One electron on the bare nuclei of H₅NSi (SMILES N[SiH3])

The 7 nuclei of H₅NSi are fixed by this idealized Z-matrix, in bohr and degrees:
N1
Si2 N1 3.2
H3 N1 1.9 Si2 109
H4 N1 1.9 Si2 109 H3 115
H5 Si2 2.8 N1 108 H3 60
H6 Si2 2.8 N1 106 H3 −60
H7 Si2 2.8 N1 108 H3 −175
One nonrelativistic electron in ℝ³ has H = −½Δ − Σ Zᵢ/rᵢ in atomic units. We enclose the deepest levels of this ion, H₅NSi²⁵⁺.

Bounds are rounded outwards (lower ones down, upper ones up). Percentages come from the printed numbers.

Near a nucleus Z, the other 6 attract by Φ + U₁ + U₂ + …, where the multipole Uₗ has the angular mean square (Mₗrˡ)²/(2l+1), so M₁ is the field. Its 1s level should be near e = −Z²/2 − Φ. Distances are shown rounded, but all sums use them unrounded.
Si2: Φ = 7/3.2 + 2×1/4.22 + 3×1/2.8 ≈ 3.733, so e ≈ −101.733. The fields, 0.68 from N1, 0.13 from H5, 0.13 from H6, 0.13 from H7 and 2 more, combine to M₁ = 0.672; M₂ = 0.183 and M₃ = 0.094.

Cutting space into disjoint balls and their exterior, with Neumann conditions, lowers every level. For a nucleus alone in a ball of radius d, the slopes of hydrogen's regular s and p solutions at Zd give floors, in units of Z²: Si (d = 1) has its first two levels above −0.501×196 and −0.127×196; N (d = 0.7) has no level under −0.508×49; H (d = 0.6) has no level under −2.557. In N1's ball the others attract by at most Σ Z/(distance − 0.7) ≈ 14/2.5 + 2×1/1.2 + 2×1/4.16 + 1/4.10, which rounds up to 8.0. The exterior's potential is harmonic, so it is lowest on some ball's surface. For each ball, here are that attraction, the floors under its first two levels, and the floor under the potential on its surface.
ball | others | first | second | surface
N1 | 8.0 | −32.9 | – | −18.0
Si2 | 5.5 | −103.7 | −30.4 | −19.5
H3 (the worst H) | 10.3 | −12.9 | – | −12.0
So at most one level lies under ρ = −32.9, set by N1's first level, and the ground energy is at least −103.7, against −338 for the united atom. The balls tried give no ρ a full hartree above the 1s levels of N, so those aren't enclosed.

With that count, Temple's lower bound lies about σ²/(−32.9 − e) under the energy of a trial function with variance σ². A plain 1s has σ² ≈ M₁²/Z² + 9M₂²/2Z⁴ + 45M₃²/Z⁶. The factor 1 + Σ Uₗ(1/(lZ²) + r/((l+1)Z)), over l ≤ L, cancels those multipoles and gains about 9M₁²/4Z⁴ + 15M₂²/2Z⁶ + 525M₃²/8Z⁸.
Si2: σ² ≈ 0.672²/196 + 0.183²/8537 + 0.094²/167323 ≈ 0.0023, and with every remainder bounded it is at most 0.0024, costing 0.0024/68.8 = 3.5×10⁻⁵. Polarizing gains 2.6×10⁻⁵ + 3.3×10⁻⁸ + 3.9×10⁻¹⁰, and leaves σ² ≤ 4.2×10⁻⁶, 6.1×10⁻⁸, 5.6×10⁻⁹ for L = 1, 2, 3.

Temple's and Ritz's bounds take 80 ms of interval arithmetic. The table has the level's enclosure without polarization, its widths before rounding as L grows, and the best enclosure.
level | near | L=0 | widths at L=1, 2, 3 | best | width/Φ
1 | Si2 | [−101.732890, −101.732855] | 6×10⁻⁸, 9×10⁻¹⁰, 8×10⁻¹¹ | [−101.732881955, −101.732881954] | 3×10⁻⁸%

To more digits Si2's e is in [−101.7328555, −101.7328554], so level 1 lies between 2.64×10⁻⁵ and 2.66×10⁻⁵ below it. The balls' −103.7 was 1.9% too low.